Testing a bound from the variance for a quartic single well

(a) A particle on the line has H = −d²/dx² + V with V = 4x⁴ − 2x³ + 9x (ħ²/2m = 1). E₀ is its lowest energy. The state ψ = φ = e^(−7(x + 1/2)²/4) has mean energy η and variance σ². Let C = η − σ²/7, which is Temple's formula with the gap above φ in the harmonic problem whose lowest state is φ. Prove or refute the claim E₀ ≥ C.
(b) A particle on the line has H = −d²/dx² + V with V = 4x⁴ − 4x³ + 9x (ħ²/2m = 1). The state ψ = φ = e^(−2(x + 1/2)²) has mean energy η and variance σ². Let C = η − σ²/8, which is Temple's formula with the gap above φ in the harmonic problem whose lowest state is φ. The rest is as in (a).

Bounds are rounded outwards (lower ones down, upper ones up), energy variances are rounded up, and in the proof C is rounded towards E₀. Percentages come from the rounded numbers as printed.

(a) For ψ = φ = e^(−7(x + 1/2)²/4), (H + 1)ψ = (4x⁴ − 2x³ − 49x²/4 − 13x/4 + 23/16)φ. Averaging over the normalized φ², x is Gaussian with mean −1/2 and variance 1/7, so ⟨x⟩ = −1/2, ⟨x²⟩ = 11/28, ⟨x³⟩ = −19/56, ⟨x⁴⟩ = 265/784, ⟨x⁵⟩ = −569/1568, ⟨x⁶⟩ = 9283/21952, ⟨x⁷⟩ = −3277/6272 and ⟨x⁸⟩ = 60071/87808. Then
  (ψ, (H + 1)ψ) = ⟨4x⁴ − 2x³ − 49x²/4 − 13x/4 + 23/16⟩ = 265/196 + 19/28 − 77/16 + 13/8 + 23/16 = 55/196
  ‖(H + 1)ψ‖² = ⟨16x⁸ − 16x⁷ − 94x⁶ + 23x⁵ + 2793x⁴/16 + 591x³/8 − 789x²/32 − 299x/32 + 529/256⟩ = 60071/5488 + 3277/392 − 436301/10976 − 13087/1568 + 15105/256 − 11229/448 − 8679/896 + 299/64 + 529/256 = 12073/5488
so η = −1 + 55/196 = −141/196 and σ² = 12073/5488 − (55/196)² < 2.13. Exactly, σ² = 40743/19208, so C = −141/196 − (40743/19208)/7 < −1.022. Temple's inequality would need a proof that the rest of the spectrum lies above −141/196 + 7 = 1231/196.

For real W(x), integrating ‖ψ′ + Wψ‖² by parts gives H = A†A + U, with A = d/dx + W and U = V + W′ − W². As A†A ≥ 0, E₀ ≥ inf U, and a number lies under U if the difference can be written with no negative term. With W = kx² + bx + a, U = (4 − k²)x⁴ − (2bk + 2)x³ − (2ak + b²)x² + (−2ab + 2k + 9)x + b − a², and inf U is largest near a = 1.60, b = 1.68 and k = −1.57. For W = −3x²/2 + 11x/6 + 5/3,
  W′ = 11/6 − 3x and W² = 9x⁴/4 − 11x³/2 − 59x²/36 + 55x/9 + 25/9
  U = 7x⁴/4 + 7x³/2 + 59x²/36 − x/9 − 17/18
  U + 19/20 = 7x⁴/4 + 7x³/2 + 59x²/36 − x/9 + 1/180 = (7/4)(x² + x − 1/30)² + (1/180)(x + 1/2)² + 1/450 ≥ 0
so E₀ ≥ −19/20 = −0.95. That exceeds C, so the claim is true here. From above, E₀ ≤ η.

So −0.950 ≤ E₀ ≤ −0.719, a gap of 6.0% of the zero-point energy (3.83). Numerically (uncertified) E₀ ≈ −0.8316. On the same scale the lower bound misses it by 3.1%, and the upper by 2.9%. C ≈ −1.0224 lies below the numerical E₀ by 5.0% of that scale. The next level is near 5.80, against η ≈ −0.719.

(b) For ψ = φ = e^(−2(x + 1/2)²), Hψ = (4x⁴ − 4x³ − 16x² − 7x)φ. Averaging over the normalized φ², x is Gaussian with mean −1/2 and variance 1/8, so ⟨x⟩ = −1/2, ⟨x²⟩ = 3/8, ⟨x³⟩ = −5/16, ⟨x⁴⟩ = 19/64, ⟨x⁵⟩ = −39/128, ⟨x⁶⟩ = 173/512, ⟨x⁷⟩ = −407/1024 and ⟨x⁸⟩ = 2025/4096. Then
  (ψ, Hψ) = ⟨4x⁴ − 4x³ − 16x² − 7x⟩ = 19/16 + 5/4 − 6 + 7/2 = −1/16
  ‖Hψ‖² = ⟨16x⁸ − 32x⁷ − 112x⁶ + 72x⁵ + 312x⁴ + 224x³ + 49x²⟩ = 2025/256 + 407/32 − 1211/32 − 351/16 + 741/8 − 70 + 147/8 = 473/256
so η = −1/16 and σ² = 473/256 − (1/16)² = 59/32. So C = −1/16 − (59/32)/8 = −75/256 < −0.292. Temple's inequality would need a proof that the rest of the spectrum lies above −1/16 + 8 = 127/16.

With W = kx² + bx + a, U = (4 − k²)x⁴ − (2bk + 4)x³ − (2ak + b²)x² + (−2ab + 2k + 9)x + b − a², and inf U is largest near a = 1.46, b = 1.90 and k = −1.66. For W = −8x²/5 + 29x/15 + 22/15,
  W′ = 29/15 − 16x/5 and W² = 64x⁴/25 − 464x³/75 − 43x²/45 + 1276x/225 + 484/225
  U = 36x⁴/25 + 164x³/75 + 43x²/45 + 29x/225 − 49/225
  U + 13/50 = (36/25)x²(x + 41/54)² + (841/8550)(x + 19/29)² + 2083x²/76950 ≥ 0
so E₀ ≥ −13/50 = −0.26. That exceeds C, so the claim is true here. From above, E₀ ≤ η.

So −0.260 ≤ E₀ ≤ −0.062, a gap of 5.1% of the zero-point energy (3.88). Numerically (uncertified) E₀ ≈ −0.1566. On the same scale the lower bound misses it by 2.7%, and the upper by 2.4%. C ≈ −0.2930 lies below the numerical E₀ by 3.5% of that scale. The next level is near 6.40, against η ≈ −0.0625.